Counting the bound states of a Morse-like well

(a) A particle on the line has H = −d²/dx² + V with V = 2e^(−4x) + (1/4)e^(−2x) − 4e^(−x) (ħ²/2m = 1). How many levels E₀ < E₁ < … lie below the continuum? Also enclose the highest of them.
(b) As in (a), with V = 2e^(−4x) + e^(−2x) − 4e^(−x).
(c) As in (a), with V = 2e^(−4x) + 4e^(−2x) − 4e^(−x).

Bounds are rounded outwards (lower ones down, upper ones up). Gaps and percentages come from the rounded numbers as printed.

(a) Put y = e^(−x) > 0, so that y′ = −y and V = 2y⁴ + y²/4 − 4y. The continuum starts at 0, which is also the min–max value of any level that doesn't exist.

The Morse potential V₀ = 4y² − 6y has levels eₙ = −(1 − n)² for n < 1, and a continuum from 0. Since
  V − V₀ = 2y⁴ − 15y²/4 + 2y = 2y²(y − 3/4)² + 3y(y − 13/16)² + 5y/256 ≥ 0
min–max gives E₁ ≥ 0. So there is at most one level.

Take ψ = φ = y e^(−5y/2), so that ψ′/φ = 5y/2 − 1. Averaging over the normalized φ², ⟨yⁿ⁺¹⟩/⟨yⁿ⟩ = (n + 2)/5, so ⟨y⟩ = 2/5, ⟨y²⟩ = 6/25 and ⟨y⁴⟩ = 24/125. Then
  kinetic = ⟨25y²/4 − 5y + 1⟩ = 3/2 − 2 + 1 = 1/2
  potential = ⟨2y⁴ + y²/4 − 4y⟩ = 48/125 + 3/50 − 8/5 = −289/250
and E₀ ≤ 1/2 − 289/250 = −82/125 = −0.656. That is below 0, so the count is exactly one.

For real W(x), integrating ‖ψ′ + Wψ‖² by parts gives H = A†A + U, with A = d/dx + W and U = V + W′ − W². As A†A ≥ 0, E₀ ≥ inf U, and a number lies under U if the difference can be written with no negative term. With W = by + a, U = 2y⁴ + (1/4 − b²)y² − (2ab + b + 4)y − a², and inf U is largest near a = 0.993 and b = −1.94. For W = 1 − 2y,
  W′ = 2y and W² = 4y² − 4y + 1
  U = 2y⁴ − 15y²/4 + 2y − 1
  U + 1 = 2y⁴ − 15y²/4 + 2y = 2y²(y − 3/4)² + 3y(y − 13/16)² + 5y/256 ≥ 0
so E₀ ≥ −1.

So −1.000 ≤ E₀ ≤ −0.656, a gap of 51% of its binding energy. Numerically (uncertified) E₀ ≈ −0.6791. On the same scale the lower bound misses it by 47%, and the upper by 3.4%.

(b) Put y = e^(−x) > 0, so that y′ = −y and V = 2y⁴ + y² − 4y.

The Morse potential V₀ = 4y² − 6y has levels eₙ = −(1 − n)² for n < 1, and a continuum from 0. Since
  V − V₀ = 2y⁴ − 3y² + 2y = 2y²(y − 2/3)² + (8/3)y(y − 35/48)² + 503y/864 ≥ 0
min–max gives E₁ ≥ 0. So there is at most one level.

Take ψ = φ = y^(4/5) e^(−12y/5), so that ψ′/φ = 12y/5 − 4/5. Averaging over the normalized φ², ⟨yⁿ⁺¹⟩/⟨yⁿ⟩ = (5n + 8)/24, so ⟨y⟩ = 1/3, ⟨y²⟩ = 13/72 and ⟨y⁴⟩ = 299/2304. Then
  kinetic = ⟨144y²/25 − 96y/25 + 16/25⟩ = 26/25 − 32/25 + 16/25 = 2/5
  potential = ⟨2y⁴ + y² − 4y⟩ = 299/1152 + 13/72 − 4/3 = −343/384
and E₀ ≤ 2/5 − 343/384 = −947/1920 < −0.493. That is below 0, so the count is exactly one.

With W = ky² + by + a, U = (2 − k²)y⁴ − 2bky³ + (−2ak − b² − 2k + 1)y² − (2ab + b + 4)y − a², and inf U is largest near a = 0.693, b = −1.46 and k = −0.904. For W = −9y²/10 − 22y/15 + 7/10,
  W′ = 9y²/5 + 22y/15 and W² = 81y⁴/100 + 66y³/25 + 401y²/450 − 154y/75 + 49/100
  U = 119y⁴/100 − 66y³/25 + 859y²/450 − 12y/25 − 49/100
  U + 53/100 = (y − 1/5)²[(119/100)(y − 541/595)² + 7957/669375] + 136y/28125 + 97/562500 ≥ 0
so E₀ ≥ −53/100 = −0.53.

So −0.530 ≤ E₀ ≤ −0.493, a gap of 7.2% of its binding energy. Numerically (uncertified) E₀ ≈ −0.5116. On the same scale the lower bound misses it by 3.6%, and the upper by 3.6%.

(c) Put y = e^(−x) > 0, so that y′ = −y and V = 2y⁴ + 4y² − 4y.

The Morse potential V₀ = 9y² − 9y has levels eₙ = −(1 − n)² for n < 1, and a continuum from 0. Since
  V − V₀ = 2y⁴ − 5y² + 5y = y(y − 1)²(2y + 4) + y² + y ≥ 0
min–max gives E₁ ≥ 0. So there is at most one level.

Take ψ = φ = √y·e^(−11y/4), so that ψ′/φ = 11y/4 − 1/2. Averaging over the normalized φ², ⟨yⁿ⁺¹⟩/⟨yⁿ⟩ = 2(n + 1)/11, so ⟨y⟩ = 2/11, ⟨y²⟩ = 8/121 and ⟨y⁴⟩ = 384/14641. Then
  kinetic = ⟨121y²/16 − 11y/4 + 1/4⟩ = 1/2 − 1/2 + 1/4 = 1/4
  potential = ⟨2y⁴ + 4y² − 4y⟩ = 768/14641 + 32/121 − 8/11 = −6008/14641
and E₀ ≤ 1/4 − 6008/14641 = −9391/58564 < −0.1603. That is below 0, so the count is exactly one.

With W = ky² + by + a, U = (2 − k²)y⁴ − 2bky³ + (−2ak − b² − 2k + 4)y² − (2ab + b + 4)y − a², and inf U is largest near a = 0.405, b = −2.12 and k = −0.580. For W = −3y²/5 − 21y/10 + 2/5,
  W′ = 6y²/5 + 21y/10 and W² = 9y⁴/25 + 63y³/25 + 393y²/100 − 42y/25 + 4/25
  U = 41y⁴/25 − 63y³/25 + 127y²/100 − 11y/50 − 4/25
  U + 69/400 = (41/25)(y² − 63y/82 + 1/12)² + (9/400)(y − 2/9)² + 301y²/49200 ≥ 0
so E₀ ≥ −69/400 = −0.1725.

So −0.1725 ≤ E₀ ≤ −0.1603, a gap of 7.4% of its binding energy. Numerically (uncertified) E₀ ≈ −0.16433. On the same scale the lower bound misses it by 5.0%, and the upper by 2.5%.